Counting the bound states of a Hulthén potential with exponential terms

A particle in three dimensions has H = −∇² + V with V = −2/(e^r − 1) − e^(−r) + 2e^(−2r) (ħ²/2m = 1). How many levels E₀ < E₁ < … lie below the continuum among s states? Also enclose the highest of them.

All levels below are those among s states. On u = rψ, with u(0) = 0, H acts as −u″ + Vu. Put z = 1 − e^(−r) ∈ (0, 1), so that z′ = 1 − z and V = −2/z + 3 − 3z + 2z². The continuum starts at 0, which is also the min–max value of any level that doesn't exist.

The Hulthén potential V₀ = −3/z has levels eₙ = −(3 + (n + 1)²)²/(2n + 2)² while (n + 1)² < 3, and a continuum from −3. Since
  z(V − V₀ − 3) = 1 − 3z² + 2z³ = (1 − z)²(1 + 2z) ≥ 0
min–max gives E₁ ≥ −3 + 3 = 0. So there is at most one level among s states.

The state u = z e^(−ar) has ⟨zⁿ⁺¹⟩/⟨zⁿ⟩ = (n + 3)/(2a + n + 3), and kinetic energy a(a + 1). So ⟨H⟩ = a(a + 1) − 2(a + 1) + 3 − 9/(2a + 3) + 12/((a + 2)(2a + 3)), which has a minimum near a = 0.481, and a = 1/2 gives E₀ ≤ 3/4 − 3 + 3 − 9/4 + 6/5 = −3/10 = −0.3. That is below 0, so the count among s states is exactly one.

For real W(r), integrating ‖u′ + Wu‖² by parts gives H = A†A + U, with A = d/dr + W and U = V + W′ − W² (it is enough to treat u that vanish near r = 0). As A†A ≥ 0, E₀ ≥ inf U, and a number lies under U if the difference can be written with no negative term. With W = a/z + b, U = −(a² + a)/z² + (−2ab + a − 2)/z + 3 − b² − 3z + 2z², and inf U is largest near a = −0.998 and b = 1.45. For W = 3/2 − 1/z,
  W′ = 1/z² − 1/z and W² = 1/z² − 3/z + 9/4
  U = 3/4 − 3z + 2z²
  U + 3/8 = 9/8 − 3z + 2z² = 2(z − 3/4)² ≥ 0
so E₀ ≥ −3/8 = −0.375.

So −0.375 ≤ E₀ ≤ −0.300, a gap of 25% of its binding energy. Numerically (uncertified) E₀ ≈ −0.3020. On the same scale the lower bound misses it by 24%, and the upper by 0.66%.